Weighted clusters for the SU(3) Heisenberg model on the columnar dimer cubic lattice, J = (0.3, 1, 0.8)

SU(3) spins, each with three colours, sit on the infinite columnar dimer cubic lattice. Its 3D cell has two sites (A1, A2), and A2(−1,0,0) is A2 shifted by (−1,0,0) cells. Each cell's six bonds form three symmetry classes:
class 1, J₁ = 0.3: A1–A2 (making dimers)
class 2, J₂ = 1: A1–A2(−1,0,0) (making dimers)
class 3, J₃ = 0.8: A1–A1(0,1,0), A1–A1(0,0,1), A2–A2(0,1,0), A2–A2(0,0,1) (making sheets)
H = Σ J Pᵢⱼ counts each bond once. Pᵢⱼ swaps two sites' colours. Bound the ground-state energy per site, e.

Bounds are rounded outwards (lower ones down, upper ones up). Gaps and percentages come from the printed numbers.

Let p₁, p₂, p₃ be the means of ⟨P⟩ over each class. Then e = 0.15 p₁ + 0.5 p₂ + 1.6 p₃. The contents of Young diagrams with at most three rows show p₂ + 4p₃ ≥ −2 on a five-arm star (A1, A1(0,1,0), A1(0,−1,0), A1(0,0,1), A1(0,0,−1), A2(−1,0,0)), p₁ + p₂ + 4p₃ ≥ −2 on a six-arm star (A1, A2, A1(0,1,0), A1(0,−1,0), A1(0,0,1), A1(0,0,−1), A2(−1,0,0)) and 2p₂ + 2p₃ ≥ −2 on a square (A1, A2(−1,1,0), A1(0,1,0), A2(−1,0,0)). Multiplying by 13/60, 0.15 and 1/15 and summing gives e ≥ −0.8667.

Any state bounds e from above. These repeat a unit along the given cell vectors, perhaps with commuting or disjoint gates on top, so that interval arithmetic can evaluate them on the infinite lattice.
optimized unit | repeated by | e ≤
four unentangled spins | (1,0,0) (0,1,1) (0,1,−1) | 10⁻⁶
two 10-site clusters | (1,2,1) (1,−1,−1) (0,2,−2) | −0.3007
two 10-site clusters joined by four 3-site and four 2-site gates | (1,2,1) (1,−1,−1) (0,2,−2) | −0.3633

For Anderson's cluster bound, spread one cell's total couplings, 0.3 for p₁, 1 for p₂ and 3.2 for p₃, over the matching terms in a cluster, to make an operator W. Averaged over its symmetry copies, ⟨W⟩ = 2e in the ground state, so e ≥ λ/2 for its lowest eigenvalue λ. The weights can be tuned, and other terms added with weights that cancel over equivalent places, since neither changes that average. These are four of 23 clusters tried with tuned weights, each the best trade-off of bound and simplicity in its size range, except III, picked as a weaker contrast:
I, A1 with its six neighbours: A1, A2(−1,0,0), A2, A1(0,1,0), A1(0,−1,0), A1(0,0,1), A1(0,0,−1)
II, A1 with its six neighbours and one further site: A1, A2(−1,0,0), A2, A1(1,0,0), A1(0,1,0), A1(0,−1,0), A1(0,0,1), A1(0,0,−1)
III, a square with four of its 16 neighbours: A1, A1(0,1,0), A2(−1,1,0), A2(−1,0,0), A2, A1(−1,0,0), A2(0,1,0), A1(−1,1,0)
IV, A1 with its six neighbours and three further sites: A1, A2(−1,0,0), A2, A1(−1,0,0), A1(1,0,0), A2(−2,0,0), A1(0,1,0), A1(0,−1,0), A1(0,0,1), A1(0,0,−1)

The table has certified lower bounds on e, with the number of free weights in brackets. The gap is from a row's best bound to the best trial state's energy, relative to 1.1133, that state's depth below the infinite-temperature energy 0.75.
cluster | sites | bonds by class | equal weights | tuned weights | added pair terms | added three-site terms | gap | seconds
I | 7 | 1+1+4 | −0.8840 | none free | none free | none free | 47% | 0.1
II | 8 | 1+2+4 | −1.0021 | −0.8714 (1) | −0.8714 (2) | −0.8708 (4) | 46% | 0.5
III | 8 | 4+2+4 | −1.5853 | −1.5843 (1) | none free | −1.5843 (2) | 110% | 0.5
IV | 10 | 2+3+4 | −1.1602 | −0.8700 (3) | −0.8665 (9) | not run | 45% | 2
On IV, tuned weights close 36% of the gap from −1.1602 and added pair terms 0.44%. The 7 sites of I beat the 8 of III by 0.7003.

Number the sites of II from 1 to 8. Each row's terms share its weight evenly.
for | terms | equal weight | mean in a ground state of that W | tuned weight
p₁ | 1–3 | 0.3 | 0.085 | 0.3
p₂ | 1–2 | 0.5 | −0.068 | 0.823
p₂ | 3–4 | 0.5 | −0.994 | 0.177
p₃ | 1–5, 1–6, 1–7, 1–8 | 3.2 | −0.468 | 3.2
Equal weights let p₂ be −0.994 on 3–4 but −0.068 on the equivalent 1–2. Tuning gives these two terms the weights 0.18 and 0.82, and both means become −0.971 in a mixture of the tuned W's lowest states. For the Young diagrams [4,3,1], [5,2,1], [4,2,2], [3,3,2], [6,1,1], W's lowest levels are −1.7428, −1.7426, −1.6888, −1.6824, −1.4151, and no other sector goes below the least of them. With these rounded weights, interval Cholesky factorization proves W ≥ −1.7429, so e ≥ −0.8715. The table's −0.8714 comes from a separate certificate, with the weights tuned to seven decimals.

The best lower bound is the table's entry for IV with added pair terms, whose certificate isn't printed. So −0.8665 ≤ e ≤ −0.3633, which is 0.3633 to 0.8665 below the unentangled state's 0. Diagonalizing 10 sites with periods (1,0,1) (0,2,−1) (0,1,2) gives an uncertified −0.4205.
uncertified mean | optimum of cluster IV | best trial state | difference × coefficient in e
p₁ | 0.1524 | 0.1641 | 0.0018
p₂ | −0.9839 | −0.3670 | 0.3085
p₃ | −0.2483 | −0.1278 | 0.1928
The last column adds up to 0.5031, which differs from cluster IV's gap of 0.5032 owing to rounding.

Retuning cluster II, without added terms, at other values of J₃ gives these bounds, beside its uncertified means:
J₃ | e ≥ | p₁ | p₂ | p₃
0.2 | −0.5819 | −0.06 | −0.97 | −0.22
0.4 | −0.6754 | 0.03 | −0.98 | −0.24
0.6 | −0.7727 | 0.07 | −0.98 | −0.25
1 | −0.9824 | 0.07 | −0.20 | −0.45
1.2 | −1.1645 | 0.08 | −0.14 | −0.46
1.6 | −1.5414 | 0.11 | −0.05 | −0.48
Used as a trial state at another J₃, the original ground state has energy e + (2p₃)(J₃ − 0.8), which can't be below that row's bound. Since e ≤ −0.3633, J₃ = 1.6 gives p₃ ≥ (−1.5414 + 0.3633)/1.6 ≥ −0.737 and J₃ = 0.2 gives p₃ ≤ (−0.5819 + 0.3633)/(−1.2) ≤ 0.183.